An electron around a charged core in a ring with a Robin wall: local-energy bounds

In effective atomic units, H = −½∇² + 1/r acts in the 2D continuum region 0.5 < r < 1, with ∂ψ/∂r = −0.25ψ at r = 0.5 and ψ = 0 at r = 1. States go as e^(imφ). Bound E, the second level with m = −2, from both sides. Levels are counted within that sector.

Bounds, including intermediate ones, are rounded outwards (lower ones down, upper ones up). Gaps and shortfalls come from the printed numbers.

Since 1/r ≥ 1, and the second level without it is at least 49.88, E ≥ 50.88.

Put r = 0.5 + ½x and write the radial function as f(x). On 0 < x < 1,
  Hf = [−(2 + 4x + 2x²)f″ − (2 + 2x)f′ + (10 + 2x)f]/(1 + 2x + x²).
The boundary conditions are f′(0) = −(1/8)f(0) and f(1) = 0. Any such f with one simple node and a bounded local energy e = Hf/f is the second eigenfunction of H − e, with eigenvalue 0, so E lies between the extremes of e. The node is put at x = 6/17. For e to stay finite, f needs f″(1) = −½f′(1) and f″(6/17) = −(17/23)f′(6/17).

The simplest choice is f = 30753648 − 3844206x − 367886241x² + 327683785x³ + 194251809x⁴ − 180958795x⁵ = (1 − x)(6 − 17x)(5125608 + 19007463x − 2974988x² − 10644635x³). Then e = (297794976 + 1227077928x + 1320709982x² + 419835424x³ − 21289270x⁴)/(5125608 + 29258679x + 40165546x² + 2412852x³ − 24264258x⁴ − 10644635x⁵), which is least near x = 0.40 and greatest at x = 1, so 45.2 ≤ E ≤ 77.2.

Degree 6 allows:
  f = (1 − x)(6 − 17x)(792 + 2937x + 2164x² − 7892x³ + 3451x⁴) = 4752 − 594x − 41103x² − 47195x³ + 239010x⁴ − 213537x⁵ + 58667x⁶,
  f′ = −594 − 82206x − 141585x² + 956040x³ − 1067685x⁴ + 352002x⁵,
  f″ = −82206 − 283170x + 2868120x² − 4270740x³ + 1760010x⁴,
  (1 + 2x + x²)·Hf = 213120 + 1064328x − 4403784x² − 4547726x³ + 10345700x⁴ + 1275456x⁵ − 4064428x⁶ + 117334x⁷,
  e = (35520 + 313548x + 367330x² − 238242x³ − 229746x⁴ + 6902x⁵)/(792 + 4521x + 8830x² − 627x³ − 10169x⁴ − 990x⁵ + 3451x⁶).
Expand both polynomials in x^j(1 − x)^(6 − j):
j | numerator | denominator | ratio
0 | 35520 | 792 | 44.8
1 | 526668 | 9273 | 56.8
2 | 2467870 | 43315 | 57.0
3 | 5076958 | 95743 | 53.0
4 | 4927788 | 98020 | 50.3
5 | 2082864 | 39468 | 52.8
6 | 255312 | 5808 | 44.0
The denominators are positive, so f has no other zero and e is a weighted mean of the ratios. Rows 6 and 2, rounded outwards, prove 43.9 ≤ E ≤ 57.0.

Degree 8 does better:
  f = (1 − x)(6 − 17x)(2088 + 7743x + 1984x² − 8677x³ − 6367x⁴ + 9770x⁵ − 2669x⁶) = 12528 − 1566x − 130689x² + 33937x³ + 195097x⁴ + 57552x⁵ − 348963x⁶ + 227477x⁷ − 45373x⁸,
  f′ = −1566 − 261378x + 101811x² + 780388x³ + 287760x⁴ − 2093778x⁵ + 1592339x⁶ − 362984x⁷,
  f″ = −261378 + 203622x + 2341164x² + 1151040x³ − 10468890x⁴ + 9554034x⁵ − 2540888x⁶,
  (1 + 2x + x²)·Hf = 651168 + 1173552x − 5964948x² − 13760386x³ + 11533840x⁴ + 25043162x⁵ − 14568228x⁶ − 9826382x⁷ + 5808968x⁸ − 90746x⁹,
  e = (108528 + 611616x + 1042874x² − 28626x³ − 1142236x⁴ − 123604x⁵ + 334482x⁶ − 5338x⁷)/(2088 + 11919x + 19558x² + 3034x³ − 21737x⁴ − 11641x⁵ + 10504x⁶ + 4432x⁷ − 2669x⁸).
Expand both polynomials in x^j(1 − x)^(8 − j):
j | numerator | denominator | ratio
0 | 108528 | 2088 | 51.98
1 | 1479840 | 28623 | 51.70
2 | 8362970 | 161455 | 51.80
3 | 25150122 | 487609 | 51.58
4 | 43361264 | 850128 | 51.01
5 | 43362800 | 857004 | 50.60
6 | 24349824 | 477632 | 50.98
7 | 6987520 | 136224 | 51.29
8 | 797696 | 15488 | 51.50
Rows 5 and 0, rounded outwards, prove 50.59 ≤ E ≤ 51.98. Subdivision sharpens that to 50.97 ≤ E ≤ 51.98, with e least near x = 0.62.

The next level in the sector is Δ ≈ 78.8 higher. Polynomials that share a numerical solution's node, near x = 0.3548, are fitted to flatten e about its energy. Checked exactly, they give:
degree | lower | upper | gap/Δ | seconds
7 | 50.5 | 52.1 | 0.020 | 0.01
9 | 51.299 | 51.338 | 4.9e-4 | 0.02
11 | 51.31937 | 51.32006 | 8.8e-6 | 0.03
13 | 51.3197192 | 51.3197259 | 8.5e-8 | 0.05

At E ≈ 51.32 the eigenfunction's series begins 1 − 0.125x − 10.3x² + 2.33x³ + 16.6x⁴ − 0.664x⁵, and f/12528 begins 1 − 0.125x − 10.4x² + 2.71x³ + 15.6x⁴ + 4.59x⁵. The printed f of degree 8 has ⟨r⟩ ≈ 0.7319, against 0.7308 for the eigenfunction (both uncertified). Its bounds are 0.013 Δ apart, while its mean energy is only 2.1e-5 Δ below E (from unrounded values). With the node held at 6/17, the fit of degree 13 gives only 50.95 ≤ E ≤ 51.93, a gap of 0.012 Δ. The comparison bound falls short of the best upper bound by 0.0056 Δ (potential's minimum).

Local-energy bounds on the same level with ∂ψ/∂r = −σψ at r = 1:
σ | lower | upper
0 | 25.919 | 25.920
1 | 27.700 | 27.701
10 | 38.717 | 38.718
∞ (ψ = 0) | 51.319 | 51.320